Three qubits on a chain with YY coupling, and one mode with transverse coupling

With Pauli matrices X, Y, Z and an untruncated oscillator a, in units of a's quantum,
H = 0.5(Z₁ + Z₂) + Z₃ + 0.25(Y₁Y₂ + Y₂Y₃) + a†a + 0.8X₂(a + a†).
Bound the ground energy E from below, by sums of squares and by constraints on the ground state's moments.

Bounds are rounded outwards (lower ones down, upper ones up). Gaps and percentages come from the printed numbers, unless stated otherwise.

H is real and commutes with Z₁Z₂Z₃(−1)^(a†a). A Ritz state with up to 10 quanta gives E ≤ −2.4148667, which is S ≈ 0.363 below the uncoupled level at −2.052. Dropping the square A†A with A = 0.8X₂ + a leaves −0.64 + 0.5(Z₁ + Z₂) + Z₃ + 0.25(Y₁Y₂ + Y₂Y₃), so E ≥ −2.6919, a gap of 0.76 S.

Any other squares A†A may be dropped too, if what remains acts on the qubits alone. Letting A combine a, a† and qubit operators of the same symmetry gives −2.4653, closing 82% of that gap. Further terms in A, the best pair first, with the runners-up in brackets:
Z₁Z₂Z₃a and Z₁Z₂Z₃a†: −2.4243, 97% closed (in their place, the pair with Z₁Z₂a would reach about −2.4243 and that with Z₂Z₃a −2.4244).
Z₂a and Z₂a†: −2.4233, 97% closed (in their place, the pair with Z₁Z₃a would reach about −2.4233 and that with Z₁a −2.4236).

Pruned and rounded, such a certificate is H = R + Σ Qᵢⱼvᵢ†vⱼ, with Q positive semidefinite and given by its lower triangle:
v = (X₂, iY₁Z₂, iY₁Z₃, Z₁X₃, iZ₂Y₃, iZ₁Y₂Z₃, a, a†, Z₁Z₂Z₃a, Z₁Z₂Z₃a†),
Q = [0.502; 0.076, 0.024; −0.046, −0.013, 0.01; −0.022, −0.008, 0.005, 0.005; 0.041, 0.01, −0.006, −0.003, 0.007; −0.27, −0.044, 0.027, 0.02, −0.015, 0.32; 0.407, 0.028, −0.017, 0, 0.021, −0.139, 0.477; 0.096, 0.028, −0.017, −0.011, 0.013, −0.057, 0.031, 0.039; 0.001, 0.023, −0.014, 0, 0.022, 0.254, 0.03, 0.03, 0.457; −0.081, −0.023, 0.014, 0.008, −0.011, 0.043, −0.03, −0.03, −0.031, 0.027].
Expanding reproduces H's terms with oscillators, for example:
X₂a: 0.407 + 0.096 + 0.254 + 0.043 = 0.8
a†a: 0.477 + 0.039 + 0.457 + 0.027 = 1
X₁Z₂a: −0.014 + 0.014 = 0
iY₁Z₂a: −0.028 + 0.028 = 0
X₁Z₃a: 0.023 − 0.023 = 0
iY₁Z₃a: 0.017 − 0.017 = 0
Z₁X₃a: −0.011 + 0.022 − 0.011 = 0
iZ₂Y₃a: 0.008 − 0.021 + 0.013 = 0
iZ₁Y₂Z₃a: −0.001 − 0.081 + 0.139 − 0.057 = 0
a²: 0.031 − 0.031 = 0
What remains is R = −0.934 + 0.5(Z₁ + Z₂) + Z₃ + 0.098Y₁Y₂ − 0.02Y₁Y₃ + 0.128Y₂Y₃ + 0.026Z₂Z₃ + 0.088X₁X₂Z₃ + 0.016X₁Z₂X₃ + 0.074Z₁X₂X₃ − 0.486Z₁Z₂Z₃, whose lowest eigenvalue gives E ≥ −2.454. This short version closes 86% of the first gap.

Allowing every A that is linear in the oscillator is the same as minimizing ⟨H⟩ over moments of degree 2 with all ⟨A†A⟩ ≥ 0, and gives −2.4232. An eigenstate also has ⟨[H, O]⟩ = 0, which that optimum violates. Of the most violated cases, these four gain most, with shares from unrounded bounds:
[H, iY₁X₂Z₃a†a] = 0.8i(Y₁Z₃a − Y₁Z₃a†) + 0.5Z₂Z₃a†a + X₁X₂Z₃a†a − Y₁Y₂Z₃a†a has the mean −0.048. Imposed alone, it closes 30% of what is left.
[H, iY₁X₂a†a] = 0.8i(Y₁a − Y₁a†) + 0.5Z₂a†a + X₁X₂a†a − Y₁Y₂a†a + 0.5Y₁Z₂Y₃a†a has the mean 0.049. Imposed alone, it closes 30% of what is left.
[H, iX₂Y₃a†a] = 0.8i(Y₃a − Y₃a†) + 0.5Z₂a†a + 2X₂X₃a†a − Y₂Y₃a†a + 0.5Y₁Z₂Y₃a†a has the mean 0.045. Imposed alone, it closes 16% of what is left.
[H, iZ₁X₂Y₃a†a] = 0.8i(Z₁Y₃a − Z₁Y₃a†) + 0.5Z₁Z₂a†a + 2Z₁X₂X₃a†a − Z₁Y₂Y₃a†a has the mean −0.044. Imposed alone, it closes 15% of what is left.
A ground state has ⟨O†[H, O]⟩ ≥ 0 as well, since O cannot lower its energy. One case limits the fourth moment:
O = a²: ⟨1.6X₂a†²a + 2a†²a²⟩ ≤ 0.

In the table O runs over the products whose commutator fits the degree, and ⟨Oᵢ†[H, Oⱼ]⟩ is a positive matrix. A row keeps the bound from a subset of its constraints if that came out higher.
constraints | moments | lower bound | gap/S | time
degree 2: squares | 103 | −2.4232 | 0.023 | 20 ms
and [H, O] | 103 | −2.41570 | 0.0023 | 40 ms
and O†[H, O] | 103 | −2.4148692* | 6.9e-6 | 0.4 s
degree 4: squares alone | 251 | −2.4232 | 0.023 | 0.3 s
and O†[H, O] for O = a² | 251 | −2.41507 | 5.6e-4 | 0.2 s
and [H, O] | 251 | −2.414890 | 6.4e-5 | 0.3 s
and O†[H, O] | 251 | −2.4148692* | 6.9e-6 | 5 s
*Proved, but the solver was too inaccurate to tell whether these constraints give more.
Squares of degree 4 alone gain nothing, as their quartic terms cannot cancel. The solver's residuals are bounded with the ground state's ‖aᵏψ‖ ≤ 0.8ᵏ, which follows from taking those powers for O. Maximizing ⟨H⟩ under the last row's constraints gives E ≤ −2.4148619 with no trial state.

With ⟨H⟩ held below the Ritz bound, the sixth row encloses these moments of the equal mixture of ground states:
moment | first row's optimum (uncertified) | proved
⟨Z₁⟩ | −0.984 | [−0.9836, −0.9834]
⟨Z₂⟩ | −0.628 | [−0.6339, −0.6334]
⟨Z₃⟩ | −0.992 | [−0.9917, −0.9916]
⟨Y₁Y₂⟩ | −0.160 | [−0.1679, −0.1677]
⟨Y₂Y₃⟩ | −0.119 | [−0.1239, −0.1237]
⟨X₂a⟩ | −0.565 | [−0.5340, −0.5337]
⟨a²⟩ | 0.452 | [0.4269, 0.4272]
⟨a†a⟩ | 0.349 | [0.3122, 0.3125]